Three-index conditions on a few orbitals: FSiSi with Si1–Si2 at 2.6 Å, (11e, 9o)

The model geometry is linear, with these bond lengths in Å: Si1–F 1.62; Si1–Si2 2.13. From there Si1–Si2 is set to 2.6 Å, the pieces moving rigidly. H is the Coulomb Hamiltonian of 11 electrons in the 9 natural orbitals of a ²B₁ CASSCF/cc-pVDZ solution, with 13 inner orbitals (9 a₁, 2 b₁, 2 b₂) kept full. This finite model is defined by its integrals in double precision, and its lower bounds say nothing about the continuum.

Orbitals (C2v labels; main atomic weights):
1 (b₂), 2 (b₁): F 2pπ
3 (a₁): σ(Si1–Si2); Si2 3s 72%, Si1 3s 16%
4 (a₁): σ*(Si1–F, Si1–Si2); Si1 3s 51%, Si2 3s 24%
5 (b₂): π(Si1–Si2); Si2 3p 55%, Si1 3p 43%
6 (b₁): π(Si1–Si2); Si2 3p 64%, Si1 3p 34%
7 (b₂): π*(Si1–Si2); Si1 3p 52%, Si2 3p 45%
8 (b₁): π*(Si1–Si2); Si1 3p 58%, Si2 3p 36%
9 (a₁): σ*(Si1–Si2); Si2 3p 68%, Si1 3s 21%

The determinant Φ with occupations |222221000⟩ and unpaired spins up lies at −677.1784 hartree. E is H's lowest doublet eigenvalue, in millihartree (mEh) from there, and −E will be called the correlation energy. On which orbitals must T1 and T2′ be imposed to mend the DQG lower bound?

Energy bounds are rounded outwards (lower ones down, upper ones up). The gaps and percentages that follow come from the printed numbers.

⟨H⟩ is linear in the one- and two-electron density matrices (the moments), so its minimum under conditions that every state obeys is a lower bound, here certified in interval arithmetic. The minimizing moments are called the optimum. With annihilators a, occupations n = a†a and their total N, ⟨B†B⟩ ≥ 0 for any linear combination B of monomials aa (D), a†a† (Q) or a†a (G). For aaa (T1) or a†aa (T2), the three-electron terms cancel in ⟨B†B + BB†⟩ ≥ 0. T2′ is ⟨B†B + CC†⟩ ≥ 0, where C is of type a†aa and B adds single annihilators to it. With S_z = S = 1/2, the sum rules are ⟨X(N↑ − 6)⟩ = ⟨X(N↓ − 5)⟩ = ⟨XS₊⟩ = 0 for X = 1 or a†a.

Full CI (1,524 ²B₁ functions) gives a state Ψ with the leading weights |222221000⟩ 0.835, |222201200⟩ 0.056, |222210110⟩ 0.026, |222111101⟩ 0.023, |222120011⟩ 0.013, |222021020⟩ 0.0070 and occupations 1.999, 1.999, 1.978, 1.910, 1.812, 0.961, 0.193, 0.075, 0.073. Another doublet lies only about 3.1 mEh higher, so an optimum may resemble a mixture of states more than Ψ. Ψ proves E ≤ −91.62 and is numerically exact, so a lower bound's gap to that is its own slack. DQG gives E ≥ −117.5 in 1 s, a gap of 25.88 mEh, or 28% of the correlation energy.

Restricted to k orbitals, T1 and T2′ are matrices with one row for each operator, or C(2k,3) + 2k C(2k,2) + 2k rows. The DQG optimum, with (uncertified) occupations 1.999, 1.999, 1.934, 1.874, 1.470, 1.263, 0.205, 0.152, 0.105, violates them by over 10⁻⁵ on 9 of the 36 pairs, 50 of the 84 triples and 109 of the 126 quadruples of orbitals. An eigenvalue is the least value of a condition's mean square over B with coefficients of norm 1. Each line below adds the conditions on one of the most violated sets to DQG, or on all sets of a size at once, as separate matrices.
orbitals | rows | lowest eigenvalue | E ≥ | DQG gap closed
{5,7} | 32 | −0.028 | −117.5 | 0%
{6,8} | 32 | −0.025 | −117.5 | 0%
{5,6,7} | 116 | −0.035 | −117.4 | 0.4%
{5,6,8} | 116 | −0.034 | −117.4 | 0.4%
{4,5,7} | 116 | −0.030 | −117.3 | 0.8%
{5,6,7,8} | 288 | −0.038 | −115.8 | 6.6%
{3,4,6,8} | 288 | −0.036 | −115.2 | 8.9%
{3,5,6,7} | 288 | −0.035 | −117.2 | 1.2%
{1,5,6,7} | 288 | −0.035 | −117.4 | 0.4%
all pairs | 1152 | – | −117.3 | 0.8%

Now grow the best of those quadruples, 3 [σ(Si1–Si2)], 4 [σ*(Si1–F, Si1–Si2)], 6 [π(Si1–Si2)] and 8 [π*(Si1–Si2)], by adding each time the orbital that exposes the lowest eigenvalue. The DQG optimum violates T1 on the set. For B = a₈↑a₆↓a₆↑ (braces are anticommutators), {B†, B} = n₆↑n₆↓n₈↑ + (1−n₆↑)(1−n₆↓)(1−n₈↑) = 1 − n₆↑ − n₆↓ − n₈↑ + n₆↑n₆↓ + n₆↑n₈↑ + n₆↓n₈↑ has the mean 0.014 in Ψ, but −0.025 in that optimum.
The DQG optimum violates T2′ on the set. Take B₁ = a†₄↑a₈↓a₃↓ and B₂ = a†₃↑a₆↓a₃↓.
rounded mean of | Ψ | DQG
{B₁†, B₁} = n₃↓(1−n₄↑)n₈↓ + (1−n₃↓)n₄↑(1−n₈↓) = n₄↑ − n₃↓n₄↑ + n₃↓n₈↓ − n₄↑n₈↓ | 0.014 | 0.026
{B₂†, B₂} = (1−n₃↑)n₃↓n₆↓ + n₃↑(1−n₃↓)(1−n₆↓) | 0.004 | 0.000
{B₁†, B₂} = −[n₃↓ + (1−n₃↓)]a†₃↑a†₈↓a₆↓a₄↑ = −a†₃↑a†₈↓a₆↓a₄↑ | 0.004 | 0.014
In the last column B₂ has a mean square of about zero, which by Cauchy–Schwarz leaves no room for such a cross term. For B = B₁ − 2B₂, ⟨B†B + BB†⟩ = 0.026 + 4×0.000 − 4×0.014 = −0.030, against 0.014 in Ψ. With 288 rows on {3,4,6,8} (1.2 s), E ≥ −115.2: 8.9% of the DQG gap is closed.

Adding orbital 1, 2, 5, 7 or 9 would expose an eigenvalue of −0.0050, −0.0053, −0.0077, −0.012 or −0.033, so 9 [σ*(Si1–Si2)] is next. The previous optimum violates T1 on the enlarged set. Take B₁ = a₉↑a₆↓a₆↑ and B₂ = a₈↑a₆↓a₄↑.
rounded mean of | Ψ | optimum
{B₁†, B₁} = n₆↑n₆↓n₉↑ + (1−n₆↑)(1−n₆↓)(1−n₉↑) = 1 − n₆↑ − n₆↓ − n₉↑ + n₆↑n₆↓ + n₆↑n₉↑ + n₆↓n₉↑ | 0.040 | 0.052
{B₂†, B₂} = n₄↑n₆↓n₈↑ + (1−n₄↑)(1−n₆↓)(1−n₈↑) | 0.025 | 0.012
{B₁†, B₂} = [n₆↓ + (1−n₆↓)]a†₆↑a†₉↑a₈↑a₄↑ = a†₆↑a†₉↑a₈↑a₄↑ | 0.021 | 0.034
In the last column the cross term's size exceeds the Cauchy–Schwarz limit √(0.052×0.012) = 0.025. For B = B₁ − 2B₂, ⟨B†B + BB†⟩ = 0.052 + 4×0.012 − 4×0.034 = −0.036, against 0.056 in Ψ.
The previous optimum violates T2′ on the enlarged set. Take B₁ = a†₄↑a₉↓a₃↓ and B₂ = a†₄↑a₉↓a₄↓.
rounded mean of | Ψ | optimum
{B₁†, B₁} = n₃↓(1−n₄↑)n₉↓ + (1−n₃↓)n₄↑(1−n₉↓) = n₄↑ − n₃↓n₄↑ + n₃↓n₉↓ − n₄↑n₉↓ | 0.013 | 0.001
{B₂†, B₂} = (1−n₄↑)n₄↓n₉↓ + n₄↑(1−n₄↓)(1−n₉↓) | 0.012 | 0.000
{B₁†, B₂} = [(1−n₄↑)n₉↓ − n₄↑(1−n₉↓)]a†₃↓a₄↓ = −(n₄↑ − n₉↓)a†₃↓a₄↓ | −0.001 | 0.005
In the last column B₂ has a mean square of about zero, which by Cauchy–Schwarz leaves no room for such a cross term. For B = B₁ − B₂, ⟨B†B + BB†⟩ = 0.001 + 0.000 − 2×0.005 = −0.009, against 0.027 in Ψ. With 580 rows on {3,4,6,8,9} (1.5 s), E ≥ −109.92: 29% of the DQG gap is closed.

Adding orbital 1, 2, 5 or 7 would expose an eigenvalue of −0.0022, −0.0028, −0.0087 or −0.012, so 7 [π*(Si1–Si2)] is next. The previous optimum violates T1 on the enlarged set. For B = a₉↓a₇↓a₃↑, {B†, B} = n₃↑n₇↓n₉↓ + (1−n₃↑)(1−n₇↓)(1−n₉↓) = 1 − n₃↑ − n₇↓ − n₉↓ + n₃↑n₇↓ + n₃↑n₉↓ + n₇↓n₉↓ has the mean 0.009 in Ψ, but −0.003 in that optimum.
The previous optimum violates T2′ on the enlarged set. Take B₁ = a†₄↓a₉↓a₇↓, B₂ = a†₇↑a₉↓a₄↑ and B₃ = a†₇↑a₈↓a₆↑, with {B₁†, B₃} = 0.
rounded mean of | Ψ | optimum
{B₁†, B₁} = (1−n₄↓)n₇↓n₉↓ + n₄↓(1−n₇↓)(1−n₉↓) = n₄↓ − n₄↓n₇↓ − n₄↓n₉↓ + n₇↓n₉↓ | 0.8603 | 0.8723
{B₂†, B₂} = n₄↑(1−n₇↑)n₉↓ + (1−n₄↑)n₇↑(1−n₉↓) | 0.0252 | 0.0376
{B₃†, B₃} = n₆↑(1−n₇↑)n₈↓ + (1−n₆↑)n₇↑(1−n₈↓) | 0.0210 | 0.0098
{B₁†, B₂} = [n₉↓ + (1−n₉↓)]a†₇↑a†₇↓a₄↓a₄↑ = a†₇↑a†₇↓a₄↓a₄↑ | −0.0640 | −0.1093
{B₂†, B₃} = [(1−n₇↑) + n₇↑]a†₄↑a†₉↓a₈↓a₆↑ = a†₄↑a†₉↓a₈↓a₆↑ | 0.0093 | 0.0167
For B = B₁ + 6B₂ − 9B₃, the last column gives ⟨B†B + BB†⟩ = 0.8723 + 36×0.0376 + 81×0.0098 − 12×0.1093 − 108×0.0167 = −0.0955, against 1.6961 in Ψ. With 1,024 rows on {3,4,6,7,8,9} (1.8 s), E ≥ −108.21: 36% of the DQG gap is closed.

Adding orbital 1, 2 or 5 would expose an eigenvalue of −0.0035, −0.0038 or −0.038, so 5 [π(Si1–Si2)] is next. With 1,652 rows on {3,4,5,6,7,8,9} (3.6 s), E ≥ −96.49: 81% of the DQG gap is closed.

Adding orbital 1 or 2 would expose an eigenvalue of −0.0030 or −0.0033, so 2 [F 2pπ] is next. With 2,496 rows on {2,3,4,5,6,7,8,9} (7.1 s), E ≥ −95.74: 84% of the DQG gap is closed.

Orbital 1 [F 2pπ] comes last. With 3,588 rows on {1,2,3,4,5,6,7,8,9} (15 s), E ≥ −95.10: 87% of the DQG gap is closed, and 3.48 mEh (3.8% of the correlation energy) is left.

So 7 of the 9 orbitals, with 46% of the rows, bring 94% of what all 9 gain.